# Finding the square that refutes an approximate density matrix: one C–C σ bond and one lone pair of glyoxylic acid with its C2–C3 bond stretched to 2.00 Å

Glyoxylic acid (C₂H₂O₃, SMILES O=CC(=O)O, with its heavy atoms numbered from the left), with its C2–C3 bond stretched from 1.53 to 2.00 Å. We keep 4 electrons in 3 localized RHF/6-31G orbitals, and freeze the other 34. Filled in the mean field: 1 = p(O1), 2 = σ(C2–C3). Empty: 3 = σ*(C2–C3).

H = Σ h_pq E_pq + ½ Σ (pq|rs) (E_pq E_rs − δ_qr E_ps), where E_pq = a†_p↑ a_q↑ + a†_p↓ a_q↓. It is defined by these rounded integrals, in units of 10 millihartree, with h_pq = h_qp and (pq|rs) = (qp|rs) = (rs|pq). Any others are zero.
h11 = −185, h22 = −176, h33 = −130, h12 = 11, h13 = −3, h23 = −10
(11|11) = 73, (11|22) = 28, (11|33) = 34, (22|22) = 57, (22|33) = 52, (33|33) = 53
(12|12) = 1, (13|13) = 5, (23|23) = 15
(11|12) = −2, (11|13) = 12, (11|23) = 6, (22|13) = −6, (22|23) = −3, (33|12) = −1, (33|13) = −4, (33|23) = 1
(12|23) = −4, (13|23) = 1

Proved bounds are rounded outwards. Means, estimates and other approximate numbers below are rounded one at a time, so a list of them can miss its exact total in the last digit, and one that shows as zero may just be small.

Several common approximations to the lowest energy E of 4 electrons aren't the energy of any state, so they can fall below E. When one does, its one- and two-electron density matrices must give a negative mean to some operator that is really nonnegative. The aim is to find a simple one, a square |A|² = A†A, since the same squares are what a rigorous lower bound would need.

## A trial state

H is small enough to diagonalize numerically, so we use the ground state and its energy to choose a short trial state, allowing up to six configurations and 20 determinants in all. For an upper bound, mix these configurations, where |↑↓2⟩ means a†_1↑ a†_2↓ a†_3↑ a†_3↓ acting on the vacuum, and so on:
φ1 = |220⟩
φ2 = |202⟩
φ3 = |022⟩
φ4 = |↑↓2⟩ − |↓↑2⟩
φ5 = |2↑↓⟩ − |2↓↑⟩
The determinant |220⟩ has the energy −2·185 − 2·176 + 73 + 57 + 4·28 − 2·1 = −482. By the Slater–Condon rules, the lower triangle of ⟨φi|H + 482|φj⟩ is
φ1: 0
φ2: 15, 104
φ3: 5, 1, 158
φ4: −2, 12, 16, 190
φ5: −2, 6, 0, −14, 128
Take ψ = 100 φ1 − 14 φ2 − 3 φ3 + 2 φ4 + 2 φ5. Then ⟨ψ|H + 482|ψ⟩ = −24750 and ⟨ψ|ψ⟩ = 10221, so E ≤ −482 − 24750/10221 ≤ −484.42.

## Three approximations

For each excited configuration φk, let v be its matrix element with φ1, d its diagonal element in the matrix above, and s = ⟨φk|φk⟩. Second-order (Epstein–Nesbet) perturbation theory gives it the amplitude −v/d and lowers the energy by v²/d. Treating the excitations as independent solves each 2 × 2 problem with φ1 exactly, which lowers the energy by √((d/2s)² + v²/s) − d/2s. The coupled electron pair approximation CEPA(0) keeps the couplings between the excitations, and solves Σ_l K_kl t_l = −v_k, with K the excited configurations' block of the matrix above. Each excitation then lowers the energy by −v t. We confine all three methods to these configurations, which we picked from the single and double excitations of φ1 in the ground state.

| configuration | v | d | s | second order | independent | CEPA(0) t | −v t |
| --- | --- | --- | --- | --- | --- | --- | --- |
| φ2 | 15 | 104 | 1 | 2.16 | 2.12 | −0.148 | 2.22 |
| φ3 | 5 | 158 | 1 | 0.16 | 0.16 | −0.033 | 0.17 |
| φ4 | −2 | 190 | 2 | 0.02 | 0.02 | 0.025 | 0.05 |
| φ5 | −2 | 128 | 2 | 0.03 | 0.03 | 0.025 | 0.05 |

The energies are about −484.37 from second-order perturbation theory, −484.33 from independent excitations and −484.49 from CEPA(0). Diagonalizing gives E ≈ −484.46 (computed, not proved), so one of them is too low. Consider CEPA(0).

## Its density matrices

The linear equations make ⟨u|H − E₁|u⟩ stationary, for u = φ1 + Σ t φ and E₁ the energy of φ1, and its value is then Σ v t. So the method's energy is Σ w ⟨u|H|u⟩ for these unnormalized vectors u and weights w, with the amplitudes rounded:
u1 = φ1 − 0.148 φ2 − 0.033 φ3 + 0.025 φ4 + 0.025 φ5, with w = 1
u2 = φ1, with w = −0.025493
The last weight makes Σ w ⟨u|u⟩ = 1. With these rounded amplitudes, taking the means of all one- and two-electron operators by the same rule gives the energy −484.49 and the occupations (1.997, 1.954, 0.050), after rounding. Only φ1 has a negative weight. So a square can be negative only if it is smaller on u1 than on φ1, for their lengths.

## The search

Let P_pp = a_p↓ a_p↑ and P_pq = a_q↓ a_p↑ + a_p↓ a_q↑ remove singlet pairs, let R_pq = (√2 a_q↑ a_p↑, a_q↓ a_p↑ + a_q↑ a_p↓, √2 a_q↓ a_p↓) remove a triplet pair, and let S_pq = ½ a_p† σ a_q, with σ the Pauli matrices. Write P12 for P_pq with p = 1 and q = 2, and so on, and sum a vector's square over its components. Squares of the P and R make up the D condition, those of their adjoints the Q condition, and those of the E and S the G condition. In each of the six types P, R, P†, R†, E and S, start from an operator A that annihilates φ1, and an operator B that takes φ1, or another configuration, to the same place as A takes an excited configuration. The mean of |A + cB|² is least at c = −⟨A†B⟩/⟨B†B⟩, where it is ⟨A†A⟩ − ⟨A†B⟩²/⟨B†B⟩. To find such pairs, compute these means for every A that annihilates φ1 and every B of its type that doesn't, apart from the E_pp and S_pp.

Of the 20 pairs with |⟨A†B⟩| > 0.02 and ⟨B†B⟩ > 0.1, the table has the eight with the largest ⟨A†B⟩²/⟨B†B⟩, taking at most two of each type.

| A | B | ⟨A†A⟩ | ⟨A†B⟩ | ⟨B†B⟩ | least mean |
| --- | --- | --- | --- | --- | --- |
| P23 | P22 | 0.00593 | 0.05000 | 0.97560 | 0.0034 |
| P33 | P22 | 0.02424 | −0.14800 | 0.97560 | 0.0018 |
| R13 | R12 | 0.1389 | 0.1278 | 5.8508 | 0.1361 |
| P12† | P33† | 0.0025 | −0.0500 | 0.9745 | −0.0001 |
| P22† | P33† | 0.0219 | −0.1480 | 0.9745 | −0.0006 |
| E13 | E31 | 0.0034 | −0.0660 | 1.9503 | 0.0012 |
| E23 | E32 | 0.0476 | −0.2960 | 1.9515 | 0.0027 |
| S23 | S32 | 0.0338 | 0.2220 | 1.4618 | 0.0001 |

An operator can take part in several excitations, and then it needs a partner for each. So in each type, take up to ten operators from the leading pairs, and try every set of two to four of them that has an A and a B and is connected by means above 0.02 in size. The best set is the one whose matrix of means ⟨X†Y⟩ has the lowest eigenvalue, after a penalty for each extra operator. Of the 60 sets tried, here is the best in each type, unless it has only two operators, with the lower triangle of its matrix of means.

For removing a singlet pair:
P33: 0.0242
P11: −0.0330, 0.9977
P22: −0.1480, 0.0049, 0.9756
P12: −0.0500, −0.0074, −0.0017, 1.9528
Before rounding, its lowest eigenvalue is about −0.0005.

For moving an electron:
E13: 0.0034
E23: 0.0090, 0.0476
E31: −0.0660, −0.0500, 1.9503
E32: −0.0500, −0.2960, 0.0000, 1.9515
Before rounding, its lowest eigenvalue is about −0.0001.

For moving an electron with a spin matrix:
S23: 0.0338
S31: 0.0375, 1.4627
S32: 0.2220, 0.0000, 1.4618
Before rounding, its lowest eigenvalue is about −0.0009.

## A negative square

Among the best sets of each type, the most negative eigenvalue is about −0.0009, and comes from moving an electron with a spin matrix. Rounding its eigenvector gives the square
|S23 − 0.03 S31 − 0.15 S32|²
Its matrix elements ⟨u|·|u⟩ in u1 and u2 are about 0.00004 and 0.03510. With their weights these add up to about −0.00085, and exact arithmetic confirms that the sum is negative. In ψ, which is a real state, the same square has the mean 0.00029.

## Result

So it is proved that no state, pure or mixed, has these density matrices: they break the G condition. The lowest eigenvalues of the whole D, Q and G matrices, in these operators, are about −0.0006, −0.0007 and −0.0013. Imposing all three conditions and minimizing gives a lower bound of about −484.46 (computed, not proved), which rules out the approximate energy too, by 0.03.

# The same method for one N–H σ bond and one N–N π bond of trans-diazene

trans-diazene (H₂N₂, SMILES [H]/N=N/[H], with its heavy atoms numbered from the left). Bond lengths in Å: N2–N3 1.23; N3–H4 1.04. We keep 4 electrons in 4 localized RHF/6-31G* orbitals, and freeze the other 12. Filled in the mean field: 1 = π(N2–N3), 2 = σ(N3–H4). Empty: 3 = σ*(N3–H4), 4 = π*(N2–N3).

H = Σ h_pq E_pq + ½ Σ (pq|rs) (E_pq E_rs − δ_qr E_ps), where E_pq = a†_p↑ a_q↑ + a†_p↓ a_q↓. It is defined by these rounded integrals, in millihartree, with h_pq = h_qp and (pq|rs) = (qp|rs) = (rs|pq). Any others are zero.
h11 = −1898, h22 = −2462, h33 = −1433, h44 = −1611, h14 = 235, h23 = −229
(11|11) = 529, (11|22) = 438, (11|33) = 406, (11|44) = 542, (22|22) = 774, (22|33) = 678, (22|44) = 462, (33|33) = 656, (33|44) = 429, (44|44) = 584
(12|12) = 22, (13|13) = 11, (14|14) = 171, (23|23) = 172, (24|24) = 26, (34|34) = 17
(11|23) = 93, (22|14) = −129, (22|23) = 56, (33|14) = −115, (33|23) = 15, (44|23) = 110
(12|13) = 13, (12|24) = −23, (12|34) = −16, (13|24) = −14, (13|34) = −13, (14|23) = −53, (24|34) = 19

Several common approximations to the lowest energy E of 4 electrons aren't the energy of any state, so they can fall below E.

## A trial state

H is small enough to diagonalize numerically, so we use the ground state and its energy to choose a short trial state, allowing up to six configurations and 20 determinants in all. For an upper bound, mix these configurations, where |2↑↓0⟩ means a†_1↑ a†_1↓ a†_2↑ a†_3↓ acting on the vacuum, and so on:
φ1 = |2200⟩
φ2 = |0202⟩
φ3 = |2020⟩
φ4 = |↑↑↓↓⟩ − 2|↑↓↑↓⟩ + |↑↓↓↑⟩ + |↓↑↑↓⟩ − 2|↓↑↓↑⟩ + |↓↓↑↑⟩
φ5 = |2002⟩
φ6 = |2↑↓0⟩ − |2↓↑0⟩
The determinant |2200⟩ has the energy −2·1898 − 2·2462 + 529 + 774 + 4·438 − 2·22 = −5709. By the Slater–Condon rules, the lower triangle of ⟨φi|H + 5709|φj⟩ is
φ1: 0
φ2: 171, 717
φ3: 172, 0, 1834
φ4: −318, −222, −222, 16968
φ5: 26, 22, 17, 96, 1630
φ6: 0, 0, −82, 84, 38, 2104
Take ψ = 200 φ1 − 43 φ2 − 18 φ3 + 3 φ4 − 2 φ5 − φ6. Then ⟨ψ|H + 5709|ψ⟩ = −2418911 and ⟨ψ|ψ⟩ = 42287, so E ≤ −5709 − 2418911/42287 ≤ −5766.2.

## Three approximations

| configuration | v | d | s | second order | independent | CEPA(0) t | −v t |
| --- | --- | --- | --- | --- | --- | --- | --- |
| φ2 | 171 | 717 | 1 | 40.78 | 38.69 | −0.233595 | 39.94 |
| φ3 | 172 | 1834 | 1 | 16.13 | 15.99 | −0.0921 | 15.84 |
| φ4 | −318 | 16968 | 12 | 5.96 | 5.93 | 0.01457 | 4.63 |
| φ5 | 26 | 1630 | 1 | 0.41 | 0.41 | −0.0126 | 0.33 |
| φ6 | 0 | 2104 | 2 | 0.00 | 0.00 | −0.004 | 0.00 |

The energies are about −5772.3 from second-order perturbation theory, −5770.0 from independent excitations and −5769.7 from CEPA(0). Diagonalizing gives E ≈ −5767.6 (computed, not proved), so all three are too low. Consider second-order perturbation theory.

## Its density matrices

For u = φ1 + t φk, and E₁ the energy of φ1, ⟨u|H − E₁|u⟩ is 2tv + t²d, which is −v²/d at t = −v/d. So the method's energy is Σ w ⟨u|H|u⟩ for these unnormalized vectors u and weights w, with the amplitudes rounded:
u1 = φ1 − 0.238 φ2, with w = 1
u2 = φ1 − 0.094 φ3, with w = 1
u3 = φ1 + 0.019 φ4, with w = 1
u4 = φ1 − 0.016 φ5, with w = 1
u5 = φ1, with w = −3.070068
With these rounded amplitudes, taking the means of all one- and two-electron operators by the same rule gives the energy −5772.3 and the occupations (1.882, 1.977, 0.022, 0.118), after rounding. Only φ1 has a negative weight. So a square can be negative only if it is smaller on the other vectors, taken together, than on φ1, for their lengths.

## The search

Of the 20 pairs with |⟨A†B⟩| > 0.02 and ⟨B†B⟩ > 0.1, the table has the eight with the largest ⟨A†B⟩²/⟨B†B⟩, taking at most two of each type.

| A | B | ⟨A†A⟩ | ⟨A†B⟩ | ⟨B†B⟩ | least mean |
| --- | --- | --- | --- | --- | --- |
| P33 | P22 | 0.00884 | −0.09400 | 0.98658 | −0.0001 |
| P44 | P11 | 0.0569 | −0.2380 | 0.9390 | −0.0034 |
| P11† | P44† | 0.0566 | −0.2380 | 0.9388 | −0.0037 |
| P22† | P33† | 0.0091 | −0.0940 | 0.9868 | 0.0001 |
| E14 | E41 | 0.1198 | −0.4760 | 1.8840 | −0.0005 |
| E23 | E32 | 0.0242 | −0.1880 | 1.9796 | 0.0063 |
| S14 | S41 | 0.0855 | 0.3570 | 1.4087 | −0.0050 |
| S23 | S32 | 0.0138 | 0.1410 | 1.4804 | 0.0004 |

Of the 33 sets tried, here is the best in each type, unless it has only two operators, with the lower triangle of its matrix of means.

For moving an electron:
E14: 0.1198
E23: 0.0000, 0.0242
E32: 0.1140, −0.1880, 1.9796
E41: −0.4760, 0.1140, 0.0000, 1.8840
Before rounding, its lowest eigenvalue is about −0.0411.

For moving an electron with a spin matrix:
S14: 0.0855
S23: 0.0000, 0.0138
S32: −0.0285, 0.1410, 1.4804
S41: 0.3570, −0.0285, 0.0000, 1.4087
Before rounding, its lowest eigenvalue is about −0.0125.

## A negative square

Among the best sets of each type, the most negative eigenvalue is about −0.0411, and comes from moving an electron. Rounding its eigenvector gives the square
|E14 − 0.95 E23 − 0.14 E32 + 0.3 E41|²
Its matrix elements ⟨u|·|u⟩ in u1, u2, u3, u4 and u5 are about 0.049108, 0.186731, 0.135375, 0.219200 and 0.219200. With their weights these add up to about −0.08254, and exact arithmetic confirms that the sum is negative. In ψ, which is a real state, the same square has the mean 0.00934.

## Result

So it is proved that no state, pure or mixed, has these density matrices: they break the G condition. The lowest eigenvalues of the whole D, Q and G matrices, in these operators, are about −0.0040, −0.0060 and −0.0411. Imposing all three conditions and minimizing gives a lower bound of about −5769.7 (computed, not proved), which rules out the approximate energy too, by 2.6.

# The same method for one N–H σ bond and one N–N π bond of trans-diazene with its N3–H4 bond stretched to 1.45 Å

trans-diazene (H₂N₂, SMILES [H]/N=N/[H], with its heavy atoms numbered from the left), with its N3–H4 bond stretched from 1.04 to 1.45 Å. Bond lengths in Å: N2–N3 1.23. We keep 4 electrons in 4 localized RHF/6-31G* orbitals, and freeze the other 12. Filled in the mean field: 1 = π(N2–N3), 2 = σ(N3–H4). Empty: 3 = σ*(N3–H4), 4 = π*(N2–N3).

H = Σ h_pq E_pq + ½ Σ (pq|rs) (E_pq E_rs − δ_qr E_ps), where E_pq = a†_p↑ a_q↑ + a†_p↓ a_q↓. It is defined by these rounded integrals, in millihartree, with h_pq = h_qp and (pq|rs) = (qp|rs) = (rs|pq). Any others are zero.
h11 = −1832, h22 = −1943, h33 = −1472, h44 = −1535, h14 = 185, h23 = −250
(11|11) = 533, (11|22) = 393, (11|33) = 388, (11|44) = 544, (22|22) = 592, (22|33) = 566, (22|44) = 411, (33|33) = 580, (33|44) = 410, (44|44) = 584
(12|12) = 14, (13|13) = 10, (14|14) = 172, (23|23) = 179, (24|24) = 15, (34|34) = 14
(11|14) = 1, (11|23) = 111, (22|14) = −100, (22|23) = 37, (33|14) = −98, (33|23) = 19, (44|14) = −3, (44|23) = 126
(12|13) = 10, (12|24) = −14, (12|34) = −12, (13|24) = −11, (13|34) = −11, (14|23) = −55, (24|34) = 14

Several common approximations to the lowest energy E of 4 electrons aren't the energy of any state, so they can fall below E.

## A trial state

H is small enough to diagonalize numerically, so we use the ground state and its energy to choose a short trial state, allowing up to six configurations and 20 determinants in all. For an upper bound, mix these configurations, where |2200⟩ means a†_1↑ a†_1↓ a†_2↑ a†_2↓ acting on the vacuum, and so on:
φ1 = |2200⟩
φ2 = |0202⟩
φ3 = |2020⟩
φ4 = |↑↑↓↓⟩ − 2|↑↓↑↓⟩ + |↑↓↓↑⟩ + |↓↑↑↓⟩ − 2|↓↑↓↑⟩ + |↓↓↑↑⟩
φ5 = |2002⟩
The determinant |2200⟩ has the energy −2·1832 − 2·1943 + 533 + 592 + 4·393 − 2·14 = −4881. By the Slater–Condon rules, the lower triangle of ⟨φi|H + 4881|φj⟩ is
φ1: 0
φ2: 172, 715
φ3: 179, 0, 918
φ4: −330, −258, −258, 11706
φ5: 15, 14, 14, 72, 1096
Take ψ = 100 φ1 − 21 φ2 − 18 φ3 + 2 φ4 − φ5. Then ⟨ψ|H + 4881|ψ⟩ = −800081 and ⟨ψ|ψ⟩ = 10814, so E ≤ −4881 − 800081/10814 ≤ −4954.9.

## Three approximations

| configuration | v | d | s | second order | independent | CEPA(0) t | −v t |
| --- | --- | --- | --- | --- | --- | --- | --- |
| φ2 | 172 | 715 | 1 | 41.38 | 39.22 | −0.23354 | 40.17 |
| φ3 | 179 | 918 | 1 | 34.90 | 33.67 | −0.1895 | 33.92 |
| φ4 | −330 | 11706 | 12 | 9.30 | 9.22 | 0.018925 | 6.25 |
| φ5 | 15 | 1096 | 1 | 0.21 | 0.21 | −0.0095 | 0.14 |

The energies are about −4966.8 from second-order perturbation theory, −4963.3 from independent excitations and −4961.5 from CEPA(0). Diagonalizing gives E ≈ −4958.4 (computed, not proved), so all three are too low. Consider second-order perturbation theory.

## Its density matrices

For u = φ1 + t φk, and E₁ the energy of φ1, ⟨u|H − E₁|u⟩ is 2tv + t²d, which is −v²/d at t = −v/d. So the method's energy is Σ w ⟨u|H|u⟩ for these unnormalized vectors u and weights w, with the amplitudes rounded:
u1 = φ1 − 0.241 φ2, with w = 1
u2 = φ1 − 0.195 φ3, with w = 1
u3 = φ1 + 0.028 φ4, with w = 1
u4 = φ1 − 0.014 φ5, with w = 1
u5 = φ1, with w = −3.10571
With these rounded amplitudes, taking the means of all one- and two-electron operators by the same rule gives the energy −4966.8 and the occupations (1.874, 1.914, 0.085, 0.126), after rounding. Only φ1 has a negative weight. So a square can be negative only if it is smaller on the other vectors, taken together, than on φ1, for their lengths.

## The search

Of the 20 pairs with |⟨A†B⟩| > 0.02 and ⟨B†B⟩ > 0.1, the table has the eight with the largest ⟨A†B⟩²/⟨B†B⟩, taking at most two of each type.

| A | B | ⟨A†A⟩ | ⟨A†B⟩ | ⟨B†B⟩ | least mean |
| --- | --- | --- | --- | --- | --- |
| P33 | P22 | 0.0380 | −0.1950 | 0.9524 | −0.0019 |
| P44 | P11 | 0.0583 | −0.2410 | 0.9325 | −0.0040 |
| P11† | P44† | 0.0581 | −0.2410 | 0.9323 | −0.0042 |
| P22† | P33† | 0.0382 | −0.1950 | 0.9526 | −0.0017 |
| E14 | E41 | 0.1303 | −0.4820 | 1.8787 | 0.0066 |
| E23 | E32 | 0.0902 | −0.3900 | 1.9189 | 0.0109 |
| S14 | S41 | 0.0883 | 0.3615 | 1.3996 | −0.0051 |
| S23 | S32 | 0.0582 | 0.2925 | 1.4297 | −0.0016 |

Of the 33 sets tried, here is the best in each type, unless it has only two operators, with the lower triangle of its matrix of means.

For moving an electron:
E14: 0.1303
E23: 0.0000, 0.0902
E32: 0.1680, −0.3900, 1.9189
E41: −0.4820, 0.1680, 0.0000, 1.8787
Before rounding, its lowest eigenvalue is about −0.0759.

For moving an electron with a spin matrix:
S14: 0.0883
S23: 0.0000, 0.0582
S32: −0.0420, 0.2925, 1.4297
S41: 0.3615, −0.0420, 0.0000, 1.3996
Before rounding, its lowest eigenvalue is about −0.0226.

## A negative square

Among the best sets of each type, the most negative eigenvalue is about −0.0759, and comes from moving an electron. Rounding its eigenvector gives the square
|E14 − 0.99 E23 − 0.28 E32 + 0.33 E41|²
Its matrix elements ⟨u|·|u⟩ in u1, u2, u3, u4 and u5 are about 0.18175, 0.24120, 0.20134, 0.37460 and 0.37460. With their weights these add up to about −0.16451, and exact arithmetic confirms that the sum is negative. In ψ, which is a real state, the same square has the mean 0.03219.

## Result

So it is proved that no state, pure or mixed, has these density matrices: they break the G condition. The lowest eigenvalues of the whole D, Q and G matrices, in these operators, are about −0.0058, −0.0065 and −0.0759. Imposing all three conditions and minimizing gives a lower bound of about −4961.0 (computed, not proved), which rules out the approximate energy too, by 5.8.

# The same method for one N–H σ bond and one N–N π bond of trans-diazene with its N3–H4 bond stretched to 2.10 Å

trans-diazene (H₂N₂, SMILES [H]/N=N/[H], with its heavy atoms numbered from the left), with its N3–H4 bond stretched from 1.04 to 2.10 Å. Bond lengths in Å: N2–N3 1.23. We keep 4 electrons in 4 localized RHF/6-31G* orbitals, and freeze the other 12. Filled in the mean field: 1 = π(N2–N3), 2 = σ(N3–H4). Empty: 3 = σ*(N3–H4), 4 = π*(N2–N3).

H = Σ h_pq E_pq + ½ Σ (pq|rs) (E_pq E_rs − δ_qr E_ps), where E_pq = a†_p↑ a_q↑ + a†_p↓ a_q↓. It is defined by these rounded integrals, in millihartree, with h_pq = h_qp and (pq|rs) = (qp|rs) = (rs|pq). Any others are zero.
h11 = −1762, h22 = −1510, h33 = −1399, h44 = −1462, h14 = 138, h23 = −262
(11|11) = 538, (11|22) = 339, (11|33) = 377, (11|44) = 547, (22|22) = 451, (22|33) = 457, (22|44) = 354, (33|33) = 489, (33|44) = 400, (44|44) = 584
(12|12) = 9, (13|13) = 10, (14|14) = 174, (23|23) = 182, (24|24) = 9, (34|34) = 14
(11|14) = 4, (11|23) = 128, (22|14) = −75, (22|23) = 13, (33|14) = −76, (33|23) = 33, (44|14) = −8, (44|23) = 143
(12|13) = 8, (12|24) = −8, (12|34) = −9, (13|24) = −8, (13|34) = −8, (14|23) = −55, (24|34) = 10

Several common approximations to the lowest energy E of 4 electrons aren't the energy of any state, so they can fall below E.

## A trial state

H is small enough to diagonalize numerically, so we use the ground state and its energy to choose a short trial state, allowing up to six configurations and 20 determinants in all. For an upper bound, mix these configurations, where |2↑↓0⟩ means a†_1↑ a†_1↓ a†_2↑ a†_3↓ acting on the vacuum, and so on:
φ1 = |2200⟩
φ2 = |2020⟩
φ3 = |0202⟩
φ4 = |↑↓↑↓⟩ − |↑↓↓↑⟩ − |↓↑↑↓⟩ + |↓↑↓↑⟩
φ5 = |2↑↓0⟩ − |2↓↑0⟩
The determinant |2200⟩ has the energy −2·1762 − 2·1510 + 538 + 451 + 4·339 − 2·9 = −4217. By the Slater–Condon rules, the lower triangle of ⟨φi|H + 4217|φj⟩ is
φ1: 0
φ2: 182, 410
φ3: 174, 0, 706
φ4: 126, 74, 74, 1574
φ5: −2, 38, 0, 2, 748
Take ψ = 50 φ1 − 17 φ2 − 11 φ3 − 2 φ4 + φ5. Then ⟨ψ|H + 4217|ψ⟩ = −308252 and ⟨ψ|ψ⟩ = 2928, so E ≤ −4217 − 308252/2928 ≤ −4322.2.

## Three approximations

| configuration | v | d | s | second order | independent | CEPA(0) t | −v t |
| --- | --- | --- | --- | --- | --- | --- | --- |
| φ2 | 182 | 410 | 1 | 80.8 | 69.1 | −0.4375 | 79.6 |
| φ3 | 174 | 706 | 1 | 42.9 | 40.6 | −0.2414 | 42.0 |
| φ4 | 126 | 1574 | 4 | 10.1 | 9.8 | −0.0482 | 6.1 |
| φ5 | −2 | 748 | 2 | 0.0 | 0.0 | 0.025 | 0.1 |

The energies are about −4350.8 from second-order perturbation theory, −4336.5 from independent excitations and −4344.8 from CEPA(0). Diagonalizing gives E ≈ −4330.3 (computed, not proved), so all three are too low. Consider second-order perturbation theory.

## Its density matrices

For u = φ1 + t φk, and E₁ the energy of φ1, ⟨u|H − E₁|u⟩ is 2tv + t²d, which is −v²/d at t = −v/d. So the method's energy is Σ w ⟨u|H|u⟩ for these unnormalized vectors u and weights w, with the amplitudes rounded:
u1 = φ1 − 0.444 φ2, with w = 1
u2 = φ1 − 0.246 φ3, with w = 1
u3 = φ1 − 0.08 φ4, with w = 1
u4 = φ1 + 0.003 φ5, with w = 1
u5 = φ1, with w = −3.28327
With these rounded amplitudes, taking the means of all one- and two-electron operators by the same rule gives the energy −4350.8 and the occupations (1.853, 1.580, 0.420, 0.147), after rounding. Only φ1 has a negative weight. So a square can be negative only if it is smaller on the other vectors, taken together, than on φ1, for their lengths.

## The search

Of the 18 pairs with |⟨A†B⟩| > 0.02 and ⟨B†B⟩ > 0.1, the table has the eight with the largest ⟨A†B⟩²/⟨B†B⟩, taking at most two of each type.

| A | B | ⟨A†A⟩ | ⟨A†B⟩ | ⟨B†B⟩ | least mean |
| --- | --- | --- | --- | --- | --- |
| P33 | P22 | 0.1971 | −0.4440 | 0.7772 | −0.0565 |
| P34 | P12 | 0.0512 | 0.3200 | 1.4847 | −0.0178 |
| P12† | P34† | 0.0512 | 0.3200 | 1.4847 | −0.0178 |
| P22† | P33† | 0.1971 | −0.4440 | 0.7772 | −0.0565 |
| E14 | E41 | 0.1338 | −0.4920 | 1.8406 | 0.0023 |
| E23 | E32 | 0.4071 | −0.8880 | 1.5673 | −0.0960 |
| S14 | S41 | 0.10037 | 0.36900 | 1.38043 | 0.0017 |
| S23 | S32 | 0.3053 | 0.6660 | 1.1755 | −0.0720 |

Of the 28 sets tried, here is the best in each type, unless it has only two operators, with the lower triangle of its matrix of means.

For moving an electron:
E14: 0.1338
E23: 0.0000, 0.4071
E32: 0.1600, −0.8880, 1.5673
E41: −0.4920, 0.1600, 0.0000, 1.8406
Before rounding, its lowest eigenvalue is about −0.1579.

For moving an electron with a spin matrix:
S14: 0.1004
S23: 0.0000, 0.3053
S32: −0.1200, 0.6660, 1.1755
S41: 0.3690, −0.1200, 0.0000, 1.3804
Before rounding, its lowest eigenvalue is about −0.1185.

## A negative square

Among the best sets of each type, the most negative eigenvalue is about −0.1579, and comes from moving an electron. Rounding its eigenvector gives the square
|−0.78 E14 + E23 + 0.59 E32 − 0.27 E41|²
Its matrix elements ⟨u|·|u⟩ in u1, u2, u3, u4 and u5 are about 0.21717, 0.75054, 0.63431, 0.84205 and 0.84200. With their weights these add up to about −0.32044, and exact arithmetic confirms that the sum is negative. In ψ, which is a real state, the same square has the mean 0.14601.

## Result

So it is proved that no state, pure or mixed, has these density matrices: they break the G condition. The lowest eigenvalues of the whole D, Q and G matrices, in these operators, are about −0.0433, −0.0433 and −0.1580. Imposing all three conditions and minimizing gives a lower bound of about −4333.4 (computed, not proved), which rules out the approximate energy too, by 17.4.